Exactly solvable pieces for the spin-1/2 Heisenberg model on a four-coordinated tetragonal net, J = (1/3, 1/2, 1)

Spins 1/2 sit on an infinite four-coordinated tetragonal net. Its 3D cell has eight sites (A1 to A8), and A7(−1,0,0) is A7 shifted by (−1,0,0) cells. Each cell's 16 bonds form three symmetry classes:
class 1, J₁ = 1/3: A1–A3, A2–A4, A5–A7, A6–A8 (making dimers)
class 2, J₂ = 1/2: A1–A2, A1–A7(−1,0,0), A2–A8(0,0,1), A3–A4(0,1,0), A3–A5, A4–A6, A5–A6(1,1,1), A7–A8 (making chains)
class 3, J₃ = 1: A1–A8(0,1,1), A2–A7, A3–A6, A4–A5(−1,−1,0) (making dimers)
H = Σ J Sᵢ·Sⱼ counts each bond once, with ħ = 1. Bound the ground-state energy per site, e.

Decimal bounds are rounded outwards (lower ones down, upper ones up). Gaps and percentages come from the printed numbers.

Let cₖ be the mean of ⟨S·S⟩ over class k. The classes have 1/2, 1 and 1/2 bonds per site, so e = (1/6)c₁ + (1/2)c₂ + (1/2)c₃. An operator inequality on a small piece, averaged over its symmetry copies, constrains c₁, c₂ and c₃ in any state. Minimizing e under such constraints gives a lower bound. A piece's sites are numbered as listed, and a sum of spins shares its letter with its quantum number.

Single bonds allow −3/4 ≤ c₁, c₂, c₃ ≤ 1/4, so e ≥ −7/8, with the optimum c = (−3/4, −3/4, −3/4).

Stars.
(a) On the two-arm star {A1, A3, A8(0,1,1)}, K = S₂+S₃ and T = S₁+K give S₁·K = (1/2)T(T+1) − (1/2)K(K+1) − 3/8, with minimum −1 at (K, T) = (1, 1/2) (next 0 at (0, 1/2), then 1/2 at (1, 3/2)). Its bonds 1–2 (class 1) and 1–3 (class 3) give c₁ + c₃ ≥ −1, which the last optimum's −3/2 violates.
(b) The two-arm star {A1, A2, A8(0,1,1)} has the levels of (a). Its bonds 1–2 (class 2) and 1–3 (class 3) give c₂ + c₃ ≥ −1, which the last optimum's −3/2 violates.
(c) On the three-arm star {A1, A2, A7(−1,0,0), A8(0,1,1)}, K = S₂+S₃+S₄ and T = S₁+K give S₁·K = (1/2)T(T+1) − (1/2)K(K+1) − 3/8, with minimum −5/4 at (K, T) = (3/2, 1) (next −3/4 at (1/2, 0), then 1/4 at (1/2, 1)). Its bonds 1–2, 1–3 (class 2) and 1–4 (class 3) give 2c₂ + c₃ ≥ −5/4, which the last optimum's −9/4 violates.
By (a), (b) and (c), e = (1/6)(c₁ + c₃) + (1/6)(c₂ + c₃) + (1/6)(2c₂ + c₃) ≥ −1/6 − 1/6 − 5/24 = −13/24, now at c = (−1/4, −1/4, −3/4).

Trial states give upper bounds.
Point the spins in a plane, with A1 at 0°, A2 at 165°, A3 at 270°, A4 at 285°, A5 at 105°, A6 at 90°, A7 at 345°, A8 at 180°, and turn them by 180°, 180° and 180° per cell along the three axes. Then c₁ = (1/8)cos 90° + (1/8)cos 120°, c₂ = (1/4)cos 165° and c₃ = (1/4)cos 180°, so e ≤ −0.2561.
Put A2, A5, A6 and A8 down and A1, A3, A4 and A7 up, reversing with each step along the first, second or third axis. Then 2 of 4, 8 of 8 and 4 of 4 bonds are antiparallel, so c = (0, −1/4, −1/4) and e ≤ −1/4 = −0.25.
On each antiparallel bond of class 2 or 3, with i up and j down, now apply exp(−2iθ SˣᵢSʸⱼ), and write s = sin θ, u = cos θ. These gates commute, and a partner of spin S shortens a site's mean spin by u^(2S). Summing 2S over a site's partners gives m = 3. With g = uᵐ⁻¹, a gated bond's ⟨S·S⟩ is multiplied by gᵢgⱼ + s(gᵢ + gⱼ), and any other's by u^(2S) for each partner that its ends don't share:
  c₁ = 0
  c₂ = −(1/4)u⁴ − (1/2)su²
  c₃ = −(1/4)u⁴ − (1/2)su²
At s = 0.36, c ≈ (0, −0.34607, −0.34607) and e ≤ −0.3460.
Or isolate the bonds {A1, A8(0,1,1)}, {A2, A7}, {A3, A6} and {A4, A5(−1,−1,0)}, repeated in every cell. Rotation-averaged ground states make all other bonds vanish. So e ≤ (−4 × 3/4)/8 = −3/8 = −0.375.

Each row keeps the pieces above it, except in the last column. Gaps run from the exact fractions above to the −3/8 of the product of pieces, relative to its magnitude.
pieces added | inequalities kept for these pieces (the strongest for each left side) | e ≥ | gap | e ≥ from these and single bonds
single bonds | 6 | −0.8750 | 133% | −0.8750
stars | 8 | −0.5417 | 44% | −0.5417
Of the inequalities kept in all rows together, five aren't printed above, as no bound in the table needs them.

So −0.5417 ≤ e ≤ −0.3750. The product of pieces, with c = (0, 0, −3/4), leaves slack 1/4 in (a), 1/4 in (b) and 1/2 in (c). Multiplied by 1/6, 1/6 and 1/6, that is 25%, 25% and 50% of the gap of 1/6. With e ≤ −3/8, the inequalities above force c₂ ≤ 0.084.

Varying J₂ alone also uses:
  2c₂ ≥ −1, from equal weights on the two-arm star {A1, A2, A7(−1,0,0)}
  c₁ + 2c₂ + c₃ ≥ −3/2, from equal weights on the four-arm star {A1, A2, A3, A7(−1,0,0), A8(0,1,1)}
The bound is then a broken line:
J₂ | optimal c | e ≥
0 to 1 | (−1/4, −1/4, −3/4) | −5/12 − (1/4)J₂
1 to 2 | (−1/4, −1/2, −1/4) | −1/6 − (1/2)J₂